Ground-state phase diagram of the Ising model on the hexagonal lattice of chains

The infinite hexagonal lattice of chains consists of the integer points (x, y, z), with metric R² = 3x² + 3xy + 3y² + 2z². Each site has a spin σ = ±1, and H = Σ J σᵢσⱼ − Σ h σᵢ, counting each pair once, with couplings labelled by symmetry class.

class | R² | example | pairs per site
1 | 2 | (0,0,0) to (0,0,1) | 1
2 | 3 | (0,0,0) to (1,0,0) | 3
5 | 9 | (0,0,0) to (1,1,0) | 3

Bound the ground-state energy per site, E₀, for all real J₁, J₂, J₅ and h.

With spatial averages M = ⟨σ⟩ and C = ⟨σᵢσⱼ⟩, the energy per site is E = −hM + J₁C₁ + 3J₂C₂ + 3J₅C₅. An inequality that holds in every state of a small cluster can be averaged over all the cluster's symmetry images. That makes it a linear constraint on these moments in any configuration, periodic or not. Below, a, b, c, … are the values on a cluster's sites, in order, and brackets give the classes of their pairs. A star marks the image under reversal of all spins.

On the pair a (0,0,0), b (1,1,0) [in class 5], L₁ = ⟨(1−a)(1−b)⟩ = 1 − 2M + C₅ ≥ 0.
On (0,0,0), (1,0,0) [in class 2], L₂ = ⟨(1−a)(1−b)⟩ = 1 − 2M + C₂ ≥ 0.
On (0,0,0), (0,0,1) [in class 1], L₃ = ⟨(1−a)(1−b)⟩ = 1 − 2M + C₁ ≥ 0.
On the triangle a (0,0,0), b (1,0,0), c (1,1,0) [ab, bc in class 2; ac in 5], ⟨(a−b+c)²⟩ = 3 − 4C₂ + 2C₅ ≥ 1, as the sum is odd, so L₄ = 1 − 2C₂ + C₅ ≥ 0.
On (2,0,0), (0,1,0), (1,2,0) [all pairs in class 5], (a+b+c)² ≥ 1 gives L₅ = 1 + 3C₅ ≥ 0.
On (0,0,0), (1,0,0), (0,1,0) [all pairs in class 2], (a+b+c)² ≥ 1 gives L₆ = 1 + 3C₂ ≥ 0.
On the centred triangle a (1,−1,0), b (−1,0,0), c (0,0,0), d (0,1,0) [ac, bc, cd in 2; ab, ad, bd in 5], ⟨(a+b−c+d−1)²⟩ = 5 − 4M − 6C₂ + 6C₅ ≥ 1, so L₇ = 2 − 2M − 3C₂ + 3C₅ ≥ 0.
On the sites of L₇, ⟨(a+b+c+d−1)²⟩ = 5 − 8M + 6C₂ + 6C₅ ≥ 1, so L₈ = 2 − 4M + 3C₂ + 3C₅ ≥ 0.
On the rhombus a (0,0,0), b (1,0,0), c (0,1,0), d (1,1,0) [ab, ac, bc, bd, cd in 2; ad in 5], ⟨(a+b+c+d−1)²⟩ = 5 − 8M + 10C₂ + 2C₅ ≥ 1, so L₉ = 2 − 4M + 5C₂ + C₅ ≥ 0.

These and their starred images, with the obvious 1 − C₁ ≥ 0 and 1 − C₅ ≥ 0, enclose a polytope with 20 vertices, listed here up to reversal. As E is linear, its least value at a vertex bounds E₀ from below.

vertex | k with Lₖ = 0 | M | C₁ | C₂ | C₅ | E
I | 1, 2, 3, 4, 7 | 1 | 1 | 1 | 1 | J₁ + 3J₂ + 3J₅ − h
II | 5, 6, 8, 8*, 9, 9* | 0 | 1 | −1/3 | −1/3 | J₁ − J₂ − J₅
III | 3, 3*, 4 | 0 | −1 | 1 | 1 | 3J₂ + 3J₅ − J₁
IV | 3, 3*, 5, 6, 8, 8*, 9, 9* | 0 | −1 | −1/3 | −1/3 | −J₁ − J₂ − J₅
V | 1, 5, 7, 8 | 1/3 | 1 | 1/9 | −1/3 | (3J₁ + J₂ − 3J₅ − h)/3
VI | 2, 6, 9 | 1/3 | 1 | −1/3 | 1 | (3J₁ − 3J₂ + 9J₅ − h)/3
VII | 1, 3, 5, 7, 8 | 1/3 | −1/3 | 1/9 | −1/3 | (J₂ − J₁ − 3J₅ − h)/3
VIII | 2, 3, 6, 9 | 1/3 | −1/3 | −1/3 | 1 | (9J₅ − J₁ − 3J₂ − h)/3
IX | 1, 2, 8, 9 | 1/2 | 1 | 0 | 0 | (2J₁ − h)/2
X | 1, 2, 3, 8, 9 | 1/2 | 0 | 0 | 0 | −h/2
XI | 4, 5, 7, 7* | 0 | 1 | 1/3 | −1/3 | J₁ + J₂ − J₅
XII | 3, 3*, 4, 5, 7, 7* | 0 | −1 | 1/3 | −1/3 | J₂ − J₁ − J₅
XIII | 3, 3*, 6 | 0 | −1 | −1/3 | 1 | 3J₅ − J₁ − J₂

Periodic structures realize these:
I: σ = +1 everywhere.
II: σ = −1 only where y ≡ 0 mod 2 (2-site cell).
III: σ = −1 only where z ≡ 0 mod 2 (2-site cell).
IV: σ = −1 only where y + z ≡ 0 mod 2 (2-site cell).
V: σ = −1 only where y ≡ 0 mod 3 (3-site cell).
VI: σ = −1 only where x − y ≡ 0 mod 3 (3-site cell).
VII: σ = −1 only where y − z ≡ 0 mod 3 (3-site cell).
VIII: σ = −1 only where x − y − z ≡ 0 mod 3 (3-site cell).
IX: σ = −1 only at (0,0,0), with periods (0,0,1), (2,0,0), (0,2,0) (4-site cell).
X: σ = −1 only at (0,0,0), with periods (1,0,1), (1,0,−1), (−1,2,1) (4-site cell).
XI: σ = −1 only where y ≡ 0, 1 mod 4 (4-site cell).
XII: σ = −1 only where y + 2z ≡ 0, 1 mod 4 (4-site cell).
XIII: σ = −1 only where 2x − 2y + 3z ≡ 0, 1, 2 mod 6 (6-site cell).

As all 20 are realized, the bound is always exact. A realized vertex is a ground state wherever no adjacent vertex (in brackets) is lower, for example:
XI: 2J₂ + 4J₅ ≥ h (I), 2J₂ + 4J₅ + h ≥ 0 (I*), 2J₂ + h ≤ 0 (V), h ≥ 2J₂ (V*), J₁ ≤ 0 (XII).
XII: 2J₁ + 2J₂ + 4J₅ ≥ h (I), 2J₁ + 2J₂ + 4J₅ + h ≥ 0 (I*), J₂ + 2J₅ ≥ 0 (III), J₂ ≤ 0 (IV), 2J₁ ≥ 2J₂ + h (VII), 2J₁ + h ≥ 2J₂ (VII*), J₁ ≥ 0 (XI).
XIII: J₂ ≥ 0 (III), J₅ ≤ 0 (IV), 2J₁ ≥ h (VIII), 2J₁ + h ≥ 0 (VIII*).

The last table starts from the box in which each moment has its own range, and admits the Lₖ by cluster size. It counts the region's vertices and those that a structure realizes. The searches whose results were kept took 0.02 s, with candidate clusters and inequalities already listed.

inequalities | vertices | realized | relative volume
none | 16 | 2 | 8.24
up to 2 sites | 9 | 3 | 2.06
up to 3 sites | 18 | 10 | 1.07
up to 4 sites | 20 | 20 | 1.00